LiHe⁴⁺ at a bond length of 10, lowest δ state: finding a lower bound with a short, complete proof

An electron moves around two fixed nuclei on the z axis: A, of charge 3, at z = −5, and B, of charge 2, at z = 5. Its distances are a from A and b from B. E is the lowest level with angular momentum 2 about the z axis. In atomic units, without the constant Coulomb energy between A and B,
  H = −∇²/2 + V, with V = −3/a − 2/b.
A large variational calculation gives a computed E, which guides the searches but is not used in the proofs. The task is to prove a lower bound without a basis set, and to find an upper bound.

Use the prolate spheroidal coordinates λ = (a + b)/10 and μ = (a − b)/10, and let p = λ² − μ², so that λ ≥ 1, −1 ≤ μ ≤ 1 and V = μ/(5p) − λ/p. The lowest state is unique and has no nodes beyond those that its symmetry forces, so it is χ times a function of λ and μ, where χ = (x + iy)². As ∇²χ = 0, ∇²(χf) = χΔf, where Δf = ∇²f + 2∇χ·∇f/χ. Then
  |∇λ|² = (λ² − 1)/(25p), |∇μ|² = (1 − μ²)/(25p), ∇λ·∇μ = 0, Δλ = 6λ/(25p), Δμ = −6μ/(25p).

The local energy of φ = χ exp(−S) is
  W = Hφ/φ = V + ΔS/2 − |∇S|²/2.
For any state ψ of this form, integration by parts gives ⟨ψ|H − W|ψ⟩ = ∫|∇ψ − ψ∇φ/φ|²/2 ≥ 0, so E ≥ inf W (Barta's inequality). Here S must be finite inside the region. It may have cusps, but no kink across a surface, which would add a delta function to W. To be checked by hand, the proof must be short, so allow at most 15 terms in the numerator of W minus a constant, as one fraction in λ and μ. Limits are for ε → 0⁺. Proved bounds are rounded outwards, the window comes from the printed bounds, and its percentage is rounded up.

A beam search adds simple terms to S one at a time, within that limit, with constants sized from the variational calculation. At each step it keeps up to three forms of S, judged by their gap to the computed E and the length of the numerator, and in all it tries about 70. The steps below retrace the winning form, and show in hindsight that all but the last fall short of the final bound. Each new term is compared with others that are picked afterwards, from those that do clearly worse, or from the best few of those that are too long for the search.

Start with S = αλ + βμ, for which
  W = −α²(λ² − 1)/(50p) − β²(1 − μ²)/(50p) + (3α − 25)λ/(25p) + (5 − 3β)μ/(25p).
A search over simple configurations finds a few that bound inf W from above.
  At λ = 1, μ = ε − 1 (at A), εW tends to C₁ = 3α/50 + 3β/50 − 3/5, which must not be negative.
  At λ = 1.5, μ = 1 (on the axis, 2.5 from B), W is W₁ = −α²/50 + 18α/125 − 12β/125 − 26/25.
So inf W ≤ W₁ + 8C₁/5 = −α²/50 + 6α/25 − 2 = −32/25 − (α − 6)²/50. Whatever the coefficients, that is at most −1.28.

Some candidates for a term γf, with all the coefficients optimized (computed):
  f | terms in the numerator | best γ | inf W
  μ² | 7 | −1.7 | −0.72
  ln(1 + λ) | 8 | no gain (meaning under about 1% of what is left to gain)
  λ/(3 + λ) | 17 | no gain
  μ²/(3 + λ) | 24 | −7.5 | −0.72
  ln(λ) | 7 | no gain
  μ⁴/λ² | 15 | −2.1 | −0.79
  λμ² | 11 | −2.2 | −0.84
Another candidate within the limit, ln(2 − μ), does better at this step. But the winning form has f = μ², for which Δf = 2(1 − 7μ²)/(25p), so that S = αλ + βμ + γμ² and
  W = γ(1 − μ²)/(25p) − α²(λ² − 1)/(50p) + (3α − 25)λ/(25p) + (5 − 3β)μ/(25p) − 6γμ²/(25p) − (1 − μ²)(β + 2γμ)²/(50p).
A search over simple configurations finds a few that bound inf W from above.
  At λ = 1.25, μ = −0.75 (2.5 from A), W is W₁ = −9α²/800 − 7β²/800 + 21βγ/800 − 63γ²/3200 + 3α/20 + 9β/100 − 47γ/400 − 7/5.
  At λ = 2, μ = 1 (on the axis, 5.0 from B), W is W₂ = −α²/50 + 2α/25 − β/25 − 2γ/25 − 3/5.
So inf W ≤ 8W₁/9 + W₂/9 = −11α²/900 − 7β²/900 + 7βγ/300 − 7γ²/400 + 32α/225 + 17β/225 − 17γ/150 − 59/45 = −12368/17325 − (11α − 64)²/9900 − (14β − 21γ − 68)²/25200. Whatever the coefficients, that is at most −0.713.

Some candidates for a term δf, with all the coefficients optimized (computed):
  f | terms in the numerator | best δ | inf W
  ln(λ) | 9 | −0.43 | −0.7165
  μ³ | 9 | −0.48 | −0.7016
  μ²/(0.5 + μ²) | 23 | −1.5 | −0.7018
  λ/(1 + λ) | 22 | −1.6 | −0.7164
  λμ | 11 | no gain
  λμ² | 13 | no gain
Another candidate within the limit, ln(2 − μ), does better at this step. But the winning form has f = μ³, for which Δf = 6(μ − 4μ³)/(25p), so that S = αλ + βμ + γμ² + δμ³ and
  W = γ(1 − μ²)/(25p) − α²(λ² − 1)/(50p) + (3α − 25)λ/(25p) + (5 − 3β)μ/(25p) + 3δμ(1 − μ²)/(25p) − 6γμ²/(25p) − 9δμ³/(25p) − (1 − μ²)(β + 2γμ + 3δμ²)²/(50p).

Some candidates for a term ηf, with all the coefficients optimized (computed):
  f | terms in the numerator | best η | inf W
  ln(2 − μ²) | 17 | 0.46 | −0.6994
  ln(λ) | 11 | −0.45 | −0.6985
  1/λ² | 14 | 0.097 | −0.6994
The winning form has f = ln(λ), for which Δf = (1/λ² + 5)/(25p), so that S = αλ + βμ + γμ² + δμ³ + η ln(λ).
The optimum has α ≈ 5.66, β ≈ 3.10, γ ≈ −1.56, δ ≈ −0.477 and η ≈ −0.449. To leave room to round the coefficients, aim for E ≥ −0.699. No short proof of that is found, so settle for E ≥ −0.7. The best bound proved along the way is E ≥ −0.699, with S = 283λ/50 + 31μ/10 − 157μ²/100 − 12μ³/25 − 9 ln(λ)/20, but its proof is not short enough to check by hand.

Round the coefficients to fractions one at a time, optimizing the rest again. Repeat with larger denominators, and keep the shortest proof found. With S = 17λ/3 + 46μ/15 − 47μ²/30 − 7μ³/15 − 9 ln(λ)/20,
  p(V + 0.7) = 7λ²/10 − λ + μ/5 − 7μ²/10
  pΔS/2 = −9/(1000λ²) − 9/200 + 17λ/25 − 47/750 − 53μ/125 + 329μ²/750 + 28μ³/125
  p|∇S|²/2 = (17/3 − 9/(20λ))²(λ² − 1)/50 + (1 − μ²)(46/15 − 47μ/15 − 7μ²/5)²/50
The variables separate, as p(W + 0.7) = F + G with
  F = −99/(20000λ²) − 51/(500λ) + 106771/180000 − 109λ/500 + 13λ²/225
  G = −47/750 − 28μ/125 − 98μ²/375 + 28μ³/125 − (1 − μ²)(46/15 − 47μ/15 − 7μ²/5)²/50
Numerically, F is lowest near λ = 1.42, at 0.3258, and G near μ = −0.68, at −0.3242. As p > 0, it is enough to prove F ≥ 0.325 and G ≥ −0.325.
Clearing the denominators of F,
  N = 180000λ²(F − 0.325) = −891 − 18360λ + 48271λ² − 39240λ³ + 10400λ⁴
Put λ = 1 + w, with w ≥ 0. Then
  N = 180 + 2062w − 7049w² + 2360w³ + 10400w⁴
Rounding each coefficient down gives N ≥ 20Q, where
  Q = 9 + 100w − 355w² + 115w³ + 500w⁴
    Its terms come closest to cancelling near w = 0.48, so try simple squares, including some that are small there, and choose among them by linear programming:
    = 5(1 + 24w)(1 − 2w)² + 3w²(8 − 17w)²/2 + 4 + 9w² + 43w³ + 133w⁴/2
Clearing the denominators of G,
  M = 45000(0.325 + G) = 3341 + 7216μ − 4404μ² − 15112μ³ − 656μ⁴ + 7896μ⁵ + 1764μ⁶
Put μ = 2v − 1, with 0 ≤ v ≤ 1. Then
  M = 45 + 4416v − 62016v² + 249536v³ − 218816v⁴ − 86016v⁵ + 112896v⁶ = 4(1 − 7v + 6v²)²(7 + 1150v + 725v²) + 180v(1 − 6v + 5v²)²(1 − v²) + 75v³(18 − 19v²)²/7 + 2(1 − v)⁴(8 + 45v + 99v² + 316v³) + 1 + 2v + 2v² + 4v³/7 + 18v⁵/7 + 26v⁶ + v⁷/7
In the final forms, every term is a product of squares and of factors that are nonnegative in the allowed ranges, so W ≥ −0.7 everywhere, and E ≥ −0.7.

For an upper bound, try ψ = χP exp(−S), with S = αλ and P a polynomial. With the parameters optimized (computed), a constant polynomial gives −0.56416. Add up to three more terms, one at a time, for as long as each closes at least 5% of the gap to the computed E and leaves the working short.
For the first of them, 10 candidates are tried. The best, and a few of those that do clearly worse, would give:
  λ²: −0.56423
  μ²: −0.59514
  μ³: −0.60969
Keep μ³.
The other nine are tried for the next term, and are listed in the same way:
  λ²: −0.60969
  λμ²: −0.67401
  μ⁴: −0.68795
  μ: −0.62046
Keep μ⁴.
The other eight are tried for the next term, and are listed in the same way:
  μ²: −0.68946
  λ: −0.68795
  λ²: −0.68795
Keep μ².

Take S = 16λ/3 and P = 1 − 22μ³ + 21μ⁴ + 4μ². By the variational principle E ≤ ⟨WP² + |∇P|²/2⟩/⟨P²⟩, where ⟨X⟩ is the mean of X with weight |χ|² exp(−2S). Here
  W = V + ΔS/2 − |∇S|²/2 = (128 − 81λ + 45μ − 128λ²)/(225p)
  P² = 1 + 8μ² − 44μ³ + 58μ⁴ − 176μ⁵ + 652μ⁶ − 924μ⁷ + 441μ⁸
  |∇P|²/2 = 2(16μ² − 264μ³ + 1409μ⁴ − 2508μ⁵ + 339μ⁶ + 2772μ⁷ − 1764μ⁸)/(25p)
The volume element times |χ|² is proportional to (1 − μ²)²(λ² − 1)²(λ² − μ²), with μ from −1 to 1 and λ from 1 to ∞. Every integrand is then a polynomial times exp(−kλ), and the integrals Aₙ of λⁿ exp(−kλ) obey Aₙ = A₀ + nAₙ₋₁/k.
With the exact means, ⟨P²⟩ ≈ 18.4945 and ⟨WP² + |∇P|²/2⟩ ≈ −12.7457, which proves E ≤ −0.68916.

Together, −0.7 ≤ E ≤ −0.68916, a window of 0.01084. The continuum for this symmetry starts at 0, so the state is bound, and the window is at most 1.6% of its binding energy.